Sums of squares for a spin-½ chain with YXY, XZ and ZZ terms

Each site n ∈ ℤ has a spin ½, with Pauli matrices Xₙ, Yₙ, Zₙ, and

H = Σₙ [YₙXₙ₊₁Yₙ₊₂ + XₙZₙ₊₁ − 0.5 ZₙZₙ₊₁].

Bound the ground-state energy per site, e, by writing H as a constant plus squares.

Bounds are rounded outwards (lower ones down, upper ones up), but values after ≈ are rounded to the nearest. Gaps come from the printed numbers.

Term by term, e ≥ −2.5. Anticommuting terms do better: (Y₁X₂Y₃ + X₃Z₄ − 0.5Z₃Z₄)² = 2.25, so e ≥ −1.5.

A square A†A has a nonnegative mean, and a Pauli string's lies in [−1, 1]. Write ≃ for equality once summed over translates.
A = 4Y₁ + iX₃ + 6X₂Y₃ − 2iX₂X₃Z₄ − 3iX₂Z₃Z₄ has A†A = 66 + 12X₂Z₃ + 36X₃Z₄ − 24Z₃Z₄ − 4X₂Z₄ + 48Y₁X₂Y₃ ≃ 66 + 48X₁Z₂ − 24Z₁Z₂ − 4X₁Z₃ + 48Y₁X₂Y₃.
The summand of H is then ≃ (1/48) A†A − 11/8 + (1/12) X₁Z₃, so e ≥ −11/8 − 1/12 = −35/24 ≈ −1.4583.

A better choice:
B = 6 + 4iY₃ + 3iY₁X₂ − X₂X₃ + 2X₂Z₃ + 4X₃Z₄ + 4Y₁X₂Y₃ has B†B = 98 + 4X₂X₃ + 32X₂Z₃ + 48X₃Z₄ − 32Z₃Z₄ − 8X₂Z₄ + 72Y₁X₂Y₃ ≃ 98 + 4X₁X₂ + 80X₁Z₂ − 32Z₁Z₂ − 8X₁Z₃ + 72Y₁X₂Y₃.
C = 8 + 3X₁Z₂ − 4Z₁Z₂ − X₂X₃ + 2X₁Z₃ + 5Y₂X₃Y₄ has C†C = 119 + 48X₁Z₂ − 64Z₁Z₂ − 16X₂X₃ + 12Z₂Z₃ + 32X₁Z₃ + 80Y₂X₃Y₄ ≃ 119 − 16X₁X₂ + 48X₁Z₂ − 52Z₁Z₂ + 32X₁Z₃ + 80Y₁X₂Y₃.
The summand of H is then ≃ (1/92) B†B + (1/368) C†C − 511/368 − (1/92) Z₁Z₂, so e ≥ −511/368 − 1/92 = −515/368 ≈ −1.3995.

Matrix-product states of bond dimension χ give e ≤ −0.997 (χ = 2), −1.150 (χ = 4), −1.221 (χ = 8), −1.227 (χ = 16) and −1.228 (χ = 32). From its unrounded means, the best has ⟨B†B⟩ = 9.1 and ⟨C†C⟩ = 23.6. With their weights these contribute 0.099 + 0.064 = 0.163 to its excess of about 0.171 over −515/368, and the leftover strings the rest. The best product state found has −0.809, which puts the correlation energy at about 0.419. Gaps to −1.228 below are fractions of that.

A semidefinite program finds the best squares built from all strings, of limited length, in a window of sites, with leftover terms of H bounded by their size:

most factors | most sites spanned | window | strings | e ≥ | gap | time
1 | 1 | 4 | 13 | −2.119 | 213% | 0.01 s
1 | 1 | 12 | 37 | −2.119 | 213% | 0.02 s
2 | 2 | 4 | 40 | −1.375 | 35% | 0.02 s
2 | 2 | 10 | 112 | −1.360 | 32% | 0.2 s
2 | 3 | 6 | 100 | −1.325 | 23% | 0.2 s
3 | 3 | 4 | 112 | −1.337 | 26% | 0.1 s
3 | 3 | 6 | 208 | −1.280 | 12% | 2 s
2 | 3 | 10 | 184 | −1.313 | 20% | 2 s

So −1.280 ≤ e ≤ −1.228. The lower bound comes from the row (3, 3, 6), by a separate certificate that is not printed. The row (2, 3, 6) falls from −1.325 to −1.343 when the squares may not use Yₙ anywhere, −1.338 without YₙZₙ₊₂, −1.337 without XₙZₙ₊₂, −1.335 without XₙXₙ₊₁, −1.335 without XₙZₙ₊₁, −1.334 without ZₙYₙ₊₁, −1.333 without YₙYₙ₊₁ and −1.333 without YₙXₙ₊₁. Other strings, which it uses no more than these, were not tested.

uncertified mean | best row's optimum | trial state
YₙXₙ₊₁Yₙ₊₂ | −0.723 | −0.773
XₙZₙ₊₁ | −0.367 | −0.320
ZₙZₙ₊₁ | 0.380 | 0.271
XₙXₙ₊₁ | 0.051 | 0.023
XₙZₙ₊₂ | −0.203 | −0.115